Exactly solvable pieces for the spin-1/2 Heisenberg model on the J₁–J₂ diamond lattice, J = (1, 1/3)

Spins 1/2 sit on the infinite J₁–J₂ diamond lattice. Its 3D cell has two sites (A1, A2), and A2(1,0,0) is A2 shifted by (1,0,0) cells. Each cell's 16 bonds form two symmetry classes:
class 1, J₁ = 1: A1–A2, A1–A2(1,0,0), A1–A2(0,1,0), A1–A2(0,0,−1) (first neighbours, making a connected net)
class 2, J₂ = 1/3: A1–A1(1,0,0), A1–A1(0,1,0), A1–A1(0,0,1), A1–A1(1,−1,0), A1–A1(1,0,1), A1–A1(0,1,1), A2–A2(1,0,0), A2–A2(0,1,0), A2–A2(0,0,1), A2–A2(1,−1,0), A2–A2(1,0,1), A2–A2(0,1,1) (second neighbours, making separate nets)
H = Σ J Sᵢ·Sⱼ counts each bond once, with ħ = 1. Bound the ground-state energy per site, e.

Decimal bounds are rounded outwards (lower ones down, upper ones up). Gaps and percentages come from the printed numbers.

Let cₖ be the mean of ⟨S·S⟩ over class k. The classes have 2 and 6 bonds per site, so e = 2c₁ + 2c₂. An operator inequality on a small piece, averaged over its symmetry copies, constrains c₁ and c₂ in any state. Minimizing e under such constraints gives a lower bound. A piece's sites are numbered as listed, and a sum of spins shares its letter with its quantum number.

Single bonds allow −3/4 ≤ c₁, c₂ ≤ 1/4, so e ≥ −3, with the optimum c = (−3/4, −3/4).

Stars.
(a) On the four-arm star {A1, A2, A2(1,0,0), A2(0,1,0), A2(0,0,−1)}, K = S₂+S₃+S₄+S₅ and T = S₁+K give S₁·K = (1/2)T(T+1) − (1/2)K(K+1) − 3/8, with minimum −3/2 at (K, T) = (2, 3/2) (next −1 at (1, 1/2), then 0 at (0, 1/2)). Its four bonds of class 1 give 4c₁ ≥ −3/2, which the last optimum's −3 violates.
(b) On the 16-arm star {A1, A2, A1(1,0,0), A1(−1,0,0), A1(0,1,0), A1(0,−1,0), A1(0,0,1), A1(0,0,−1), A2(1,0,0), A2(0,1,0), A2(0,0,−1), A1(1,−1,0), A1(−1,1,0), A1(1,0,1), A1(−1,0,−1), A1(0,1,1), A1(0,−1,−1)}, K = S₂+…+S₁₇ and T = S₁+K give S₁·K = (1/2)T(T+1) − (1/2)K(K+1) − 3/8, with minimum −9/2 at (K, T) = (8, 15/2) (next −4 at (7, 13/2), then −7/2 at (6, 11/2)). Its four class-1 and twelve class-2 bonds give 4c₁ + 12c₂ ≥ −9/2, which the last optimum's −12 violates.
By (a) and (b), e = (1/3)(4c₁) + (1/6)(4c₁ + 12c₂) ≥ −1/2 − 3/4 = −5/4, now at c = (−3/8, −1/4).

Simplices.
(c) On the triangle {A1, A2, A1(0,0,1)}, T = S₁+S₂+S₃ gives S₁·S₂ + S₁·S₃ + S₂·S₃ = (1/2)T(T+1) − 9/8, with minimum −3/4 at T = 1/2 (next 3/4 at 3/2). Its bonds 1–2, 2–3 (class 1) and 1–3 (class 2) give 2c₁ + c₂ ≥ −3/4, which the last optimum's −1 violates.
(d) On the 5-site simplex {A1, A2, A1(−1,0,0), A1(0,−1,0), A1(0,0,1)}, T = S₁+…+S₅ gives (the sum of all pairs' products among S₁, S₂, S₃, S₄, S₅) = (1/2)T(T+1) − 15/8, with minimum −3/2 at T = 1/2 (next 0 at 3/2, then 5/2 at 5/2). Its bonds 1–2, 2–3, 2–4, 2–5 (class 1) and 1–3, 1–4, 1–5, 3–4, 3–5, 4–5 (class 2) give 4c₁ + 6c₂ ≥ −3/2, which the last optimum's −3 violates.
By (c) and (d), e = (1/2)(2c₁ + c₂) + (1/4)(4c₁ + 6c₂) ≥ −3/8 − 3/8 = −3/4, now at c = (−3/8, 0).

Complete multipartite pieces gain nothing, as c = (−3/8, 0) still satisfies all 6 inequalities kept for these pieces, which aren't listed here.

Pieces with weighted inner bonds.
(e) On the 5-site simplex {A1, A2, A2(1,0,0), A2(0,1,0), A2(0,0,−1)}, K = S₂+S₃+S₄+S₅ and T = S₁+K give 4S₁·K + S₂·S₃ + S₂·S₄ + S₂·S₅ + S₃·S₄ + S₃·S₅ + S₄·S₅ = 2T(T+1) − (3/2)K(K+1) − 3, with minimum −9/2 at (K, T) = (1, 1/2) and (2, 3/2) (next −3/2 at (0, 1/2), then 3/2 at (1, 3/2)). Its bonds 1–2, 1–3, 1–4, 1–5 (class 1) and 2–3, 2–4, 2–5, 3–4, 3–5, 4–5 (class 2), counted with their weights, give 16c₁ + 6c₂ ≥ −9/2, which the last optimum's −6 violates.
(f) On the 8-site piece {A1, A2, A1(−1,0,0), A1(0,−1,0), A1(0,0,1), A2(1,0,0), A2(0,1,0), A2(0,0,−1)}, K = S₁+S₂, L = S₃+S₄+S₅, M = S₆+S₇+S₈, N = L+M and T = K+N give 3K·N + 2(S₆·S₇ + S₆·S₈ + S₇·S₈) + 2(S₃·S₄ + S₃·S₅ + S₄·S₅) + 6S₁·S₂ = (3/2)T(T+1) − (3/2)N(N+1) + M(M+1) + L(L+1) + (3/2)K(K+1) − 9, with minimum −15/2 at (K, L, M, N, T) = (0, 1/2, 1/2, 0, 0), (0, 1/2, 1/2, 1, 1), (1, 1/2, 1/2, 1, 0), (1, 1/2, 3/2, 2, 1) and (1, 3/2, 3/2, 3, 2) (next −9/2), up to swapping like groups of sites. Its seven class-1 and twelve class-2 bonds, counted with their weights, give 24c₁ + 30c₂ ≥ −15/2, which the last optimum's −9 violates.
By (e) and (f), e = (1/28)(16c₁ + 6c₂) + (5/84)(24c₁ + 30c₂) ≥ −9/56 − 25/56 = −17/28, now at c = (−15/56, −1/28).

Trial states give upper bounds.
Point the spins in a plane, with A1 at 0°, A2 at 120°, and turn them by 0°, 120° and 210° per cell along the three axes. Then c₁ = (1/16)cos 90° + (3/16)cos 120° and c₂ = (1/24)cos 0° + (1/24)cos 30° + (1/12)cos 120° + (1/12)cos 150°, so e ≤ −0.2596.
Put A2 down and A1 up, reversing with each step along the third axis. Then 3 of 4 and 6 of 12 bonds are antiparallel, so c = (−1/8, 0) and e ≤ −1/4 = −0.25.
On each antiparallel bond of class 1, with i up and j down, now apply exp(−2iθ SˣᵢSʸⱼ), and write s = sin θ, u = cos θ. These gates commute, and a partner of spin S shortens a site's mean spin by u^(2S). Summing 2S over a site's partners gives m = 3. With g = uᵐ⁻¹, a gated bond's ⟨S·S⟩ is multiplied by gᵢgⱼ + s(gᵢ + gⱼ), and any other's by u^(2S) for each partner that its ends don't share:
  c₁ = −(3/16)u⁴ + (1/16)u⁶ − (3/8)su²
  c₂ = (1/8)u⁴ − (1/8)u⁶
At s = 0.4, c ≈ (−0.221256, 0.014112) and e ≤ −0.4142.
Or isolate the bond {A1, A2}, repeated in every cell. Rotation-averaged ground states make all other bonds vanish. So e ≤ (−3/4)/2 = −3/8 = −0.375.

Each row keeps the pieces above it, except in the last column. Gaps run from the exact fractions above to the −0.4142 of the gated state, relative to its magnitude.
pieces added | inequalities kept for these pieces (the strongest for each left side) | e ≥ | gap | e ≥ from these and single bonds
single bonds | 4 | −3.0000 | 624% | −3.0000
stars | 4 | −1.2500 | 202% | −1.2500
simplices | 4 | −0.7500 | 81% | −0.7500
complete multipartite pieces | 6 | −0.7500 | 81% | −1.0000
pieces with weighted inner bonds | 74 | −0.6072 | 47% | −0.6072
The last column also rests on:
  4c₁ + 4c₂ ≥ −2, from equal weights on the square pyramid {A2(1,0,0), A1, A1(1,0,0), A1(1,−1,0), A1(1,0,1)}
  for complete multipartite pieces, e = (1/2)(4c₁ + 4c₂) ≥ −1
Of the inequalities kept in all rows together, 81 aren't printed above, as no bound in the table needs them.

So −0.6072 ≤ e ≤ −0.4142. The gated state leaves slack 1.0446 in (e) and 2.6132 in (f). Multiplied by 1/28 and 5/84, that is 19% and 81% of the gap of 0.1930. With e ≤ −0.4142, single bonds and the lettered inequalities force −0.326 ≤ c₁ ≤ 0.129; −0.336 ≤ c₂ ≤ 0.119.

Varying J₂ alone also uses:
  11c₂ ≥ −9/4, from weights 3 (1–2) and 1 (1–3, 1–4, 1–5, 1–6, 2–3, 2–4, 2–5, 2–6) on the 6-site piece {A1, A1(1,0,0), A1(0,1,0), A1(0,0,−1), A1(1,−1,0), A1(1,0,1)}
  44c₁ + 136c₂ ≥ −30, from weights 15 (1–2, 3–4), 12 (1–3, 1–4, 1–5, 1–6, 1–7, 2–3, 2–4, 2–5, 2–6, 2–7) and 10 (5–6, 5–7, 6–7) on the 7-site piece {A1, A1(1,0,0), A1(0,1,0), A1(0,0,−1), A2(1,0,0), A1(1,−1,0), A1(1,0,1)}
The bound is then a broken line:
J₂ | optimal c | e ≥
0 to 1/8 | (−3/8, 1/4) | −3/4 + (3/2)J₂
1/8 to 5/12 | (−15/56, −1/28) | −15/28 − (3/14)J₂
5/12 to 34/33 | (−5/81, −65/324) | −10/81 − (65/54)J₂
34/33 to 2 | (−6/121, −9/44) | −12/121 − (27/22)J₂